Free energy of a sixteen-vertex model on the square lattice

Each edge of the infinite square lattice is empty (0) or carries a bond (1). A vertex has Boltzmann weight 1 with no bond, one bond, two bonds in line or three bonds; 3 with four bonds; and is otherwise forbidden. Bound κ = lim Z^(1/N), where Z sums these weights on a rectangle of N vertices, with the outgoing edges free. The free energy per vertex is −kT ln κ.

Bounds are rounded outwards (lower ones down, upper ones up), and the gaps between them come from the printed numbers.

Let λₙ and μₙ be the growth factors of Z per row on an open strip and on a cylinder, with rows of n vertices. Building Z column by column instead uses a matrix S that is symmetric, because the weights are mirror symmetric. Rayleigh's principle for S, with half of a strip as trial vector, gives κ^(n−m) ≥ λₙ/λₘ for even m < n, and tr Sⁿ gives κⁿ ≤ μₙ for even n (Calkin–Wilf).

Each growth factor is the top eigenvalue of a transfer matrix T, in which a row stands for the n edges that lead to the next. Rows equivalent under spatial symmetry form one class. Entry (i, j) sums the weights of all rows of class j that can follow one of class i. Rows that are forbidden, or that nothing can follow, are left out.

With no vertices a row is one free edge, so λ₀ = 2.
Strip of 1, on 0, 1: T = [4 2; 2 6], so λ₁ = 5 + √5 ≈ 7.2361.
Strip of 2, on 00, 01, 11: T = [8 8 2; 4 14 6; 2 12 20] has the characteristic factor x³ − 42x² + 444x − 1160, so λ₂ ≈ 27.286.
Cylinder of 2, joined both ways round, on 00, 01, 11: T = [4 4 2; 2 8 4; 2 8 12] has the characteristic factor x³ − 24x² + 132x − 192, so μ₂ ≈ 16.838.
Strip of 3, on 000, 001, 010, 011, 101, 111: T = [16 16 8 8 4 2; 8 28 4 14 12 6; 8 8 24 24 2 6; 4 14 12 46 6 20; 4 24 2 12 36 20; 2 12 6 40 20 68] maps (3, 5, 5, 9, 9, 17) to (310, 520, 520, 950, 914, 1792), so 914/9 ≤ λ₃ ≤ 950/9. Numerically, λ₃ ≈ 104.77.
Cylinder of 3, on 000, 001, 011, 111: T = [8 12 6 2; 4 16 14 4; 2 14 28 12; 2 12 36 40] maps (6, 10, 19, 39) to (360, 606, 1152, 2376), so 360/6 ≤ μ₃ ≤ 2376/39. Numerically, μ₃ ≈ 60.772.
Strip of 4, on 0000, 0001, 0010, 0011, 0101, 0110, 0111, 1001, 1011, 1111: T = [32 32 32 16 16 8 8 8 8 2; 16 56 16 28 28 4 14 24 24 6; 16 16 56 28 28 24 24 4 14 6; 8 28 28 82 24 12 46 12 46 20; 8 28 28 24 74 12 46 12 42 20; 8 8 48 24 24 80 80 2 12 20; 4 14 24 46 46 40 156 6 40 68; 8 48 8 24 24 2 12 72 72 20; 4 24 14 46 42 6 40 36 140 68; 2 12 12 40 40 20 136 20 136 232] maps (4, 7, 7, 13, 12, 13, 25, 12, 23, 47) to (1654, 2792, 2832, 5226, 4980, 5304, 10040, 4810, 9310, 19108), so 2792/7 ≤ λ₄ ≤ 4980/12. Numerically, λ₄ ≈ 405.07.
Cylinder of 4, on 0000, 0001, 0011, 0101, 0111, 1111: T = [16 32 16 8 8 2; 8 36 28 14 20 4; 4 28 54 12 48 12; 4 28 24 38 48 12; 2 20 48 24 104 40; 2 16 48 24 160 136] maps (18, 31, 59, 58, 119, 254) to (4148, 7120, 13582, 13320, 27416, 58340), so 13320/58 ≤ μ₄ ≤ 4148/18. Numerically, μ₄ ≈ 230.01.

Each eigenvalue lies between a Rayleigh quotient and the largest ratio (Tv)ᵢ/vᵢ of a positive vector (Collatz–Wielandt), and what follows uses those enclosures unrounded, or the exact values. The table skips some odd n, takes the best m, and gives the least gap so far in ln κ over the estimated entropy, Δ ≈ 0.791 per vertex.
n | m | κ ≥ | κ ≤ | gap/Δ | time
1 | 0 | 3.6180 | – | – | <0.01 s
2 | 0 | 3.6936 | 4.1034 | 13% | <0.01 s
3 | 2 | 3.8395 | – | 8.4% | <0.01 s
4 | 2 | 3.8529 | 3.8944 | 1.4% | <0.01 s
5 | 4 | 3.8763 | – | 0.59% | <0.01 s
6 | 4 | 3.8780 | 3.8828 | 0.16% | <0.01 s
8 | 6 | 3.88135 | 3.88192 | 0.019% | <0.01 s
10 | 8 | 3.881772 | 3.881840 | 0.0022% | <0.01 s
12 | 10 | 3.8818245 | 3.8818329 | 0.00027% | 0.05 s
14 | 12 | 3.8818312 | 3.8818323 | 3.6×10⁻⁵% | 0.2 s
16 | 14 | 3.88183206 | 3.88183220 | 4.6×10⁻⁶% | 0.8 s

The trial vector may also weight the states 0, 1 along each side of the strip: (1, 2) lifts √(λ₂/λ₀) from 3.69363 to 3.88104, and (1, 2) lifts √(λ₄/λ₂) from 3.852961 to 3.881749.

Altogether 1.356307222 ≤ ln κ ≤ 1.356307259. With all weights raised to the powers 1 ∓ 0.0005, μ₁₆ gives κ ≤ 3.88073530 and κ ≤ 3.88293024. As ln κ is convex in that power, chords to κ ≥ 3.88183206 bound its slope, the mean log weight per vertex: 0.56515 ≤ ⟨ln w⟩ ≤ 0.56573. So the entropy has 0.79057 ≤ ln κ − ⟨ln w⟩ ≤ 0.79116.